A two-electron InSb quantum dot in a magnetic field

Two electrons move in a continuous plane with ħω₀ = 2 meV of parabolic confinement and a perpendicular field of 0.5 T. InSb is modelled by one band with m* = 0.014, dielectric constant 16.8 and |g*| = 51, taking 1 hartree = 27211.4 meV and μ_B = 0.057884 meV/T as exact. Is the ground state a singlet or a triplet?

Bounds on ε, on energies and on the fields at which levels change order are rounded outwards (lower ones down, upper ones up). Percentages come from the printed bounds.

In meV, ½ħω_c = 0.057884 × 0.5/0.014 = 2.06729, ħω = √(2² + 2.06729²) = 2.87640, and the effective hartree is 27211.4 × 0.014/16.8² = 1.34977. So the relative motion is p² + r²/4 + λ/r with λ = √(1.34977/2.87640) = 0.685023. If λ/r raises its lowest level of angular momentum m by ε, the energy is 2.87640(2 + m + ε) − 2.06729m, less 51 × 0.057884 × 0.5 = 1.4760 for the triplets of odd m. Only m ≥ 0 can win.

In the free state, Bazley gives ε ≥ min(λ/⟨r⟩, 2), and first order ε ≤ λ⟨r⟩/(2m + 1). The tangent 1/r ≥ 3/2a − r²/2a³ leaves an oscillator.
m | ⟨r⟩ | Bazley | a | tangent | first order
0 | √(π/2) | 0.546 | 1.6 | 0.64221 + 1(√0.66552 − 1), so 0.458 | 0.859
1 | (3/2)√(π/2) | 0.364 | 2.1 | 0.4893 + 2(√0.8521 − 1), so 0.335 | 0.430
2 | (15/8)√(π/2) | 0.291 | 2.5 | 0.4110 + 3(√0.9123 − 1), so 0.276 | 0.322

Now let f be that state times n powers of r. Rayleigh–Ritz gives upper bounds, and the inner projection λ/r ≥ λ|g⟩⟨g|r|g⟩⁻¹⟨g|, on the functions g = (free Hamiltonian − energy)f, gives lower ones.
m | at λ = 0 | simple bounds | n = 8
0 | 5.753 | [7.323, 8.224] | [7.84739, 7.84740]
1 | 5.086 | [6.132, 6.323] | [6.27887, 6.27888]
2 | 7.371 | [8.208, 8.298] | [8.28246, 8.28247]
The tangent at a = 2.9 puts m = 3 above 7.395 even with the Zeeman term, and rises by about 0.73 for each further m. So the ground state is the m = 1 triplet, with the m = 0 singlet 1.56851 to 1.56853 meV higher. The simple bounds already decide among the listed m.

The first five m have these energies at other fields, where a higher m may lie lower.
B (T) | ħω | λ | m = 0 | m = 1 | m = 2 | m = 3 | m = 4
0 | √(4 + 0²) = 2.000 | 0.8215 | [5.699, 5.700] | [6.988, 6.989] | [8.757, 8.758] | [10.636, 10.637] | [12.558, 12.559]
0.125 | √(4 + 0.5168²) = 2.066 | 0.8083 | [5.862, 5.863] | [6.316, 6.317] | [7.999, 8.000] | [9.055, 9.056] | [10.894, 10.895]
0.25 | √(4 + 1.0336²) = 2.2513 | 0.7743 | [6.322, 6.323] | [6.033, 6.034] | [7.742, 7.743] | [8.093, 8.094] | [9.966, 9.967]
0.75 | √(4 + 3.101²) = 3.690 | 0.6048 | [9.792, 9.793] | [7.111, 7.112] | [9.592, 9.593] | [7.799, 7.800] | [10.496, 10.497]
1 | √(4 + 4.135²) = 4.593 | 0.5421 | [11.914, 11.915] | [8.210, 8.211] | [11.257, 11.258] | [8.576, 8.577] | [11.867, 11.868]
1.5 | √(4 + 6.2019²) = 6.5164 | 0.4551 | [16.347, 16.348] | [10.735, 10.736] | [15.040, 15.041] | [10.702, 10.703] | [15.302, 15.303]

These selected pairs of levels provably change order:
m | n | between (T) | width/upper end | time
0 and 1 | 2 | 0.1990 and 0.2002 | 0.60% | 0.25 s
0 and 1 | 3 | 0.19959 and 0.19966 | 0.035% | 0.24 s
0 and 1 | 4 | 0.19962 and 0.19963 | 0.0050% | 0.25 s
1 and 3 | 8 | 1.44751 and 1.44752 | 0.00069% | 0.35 s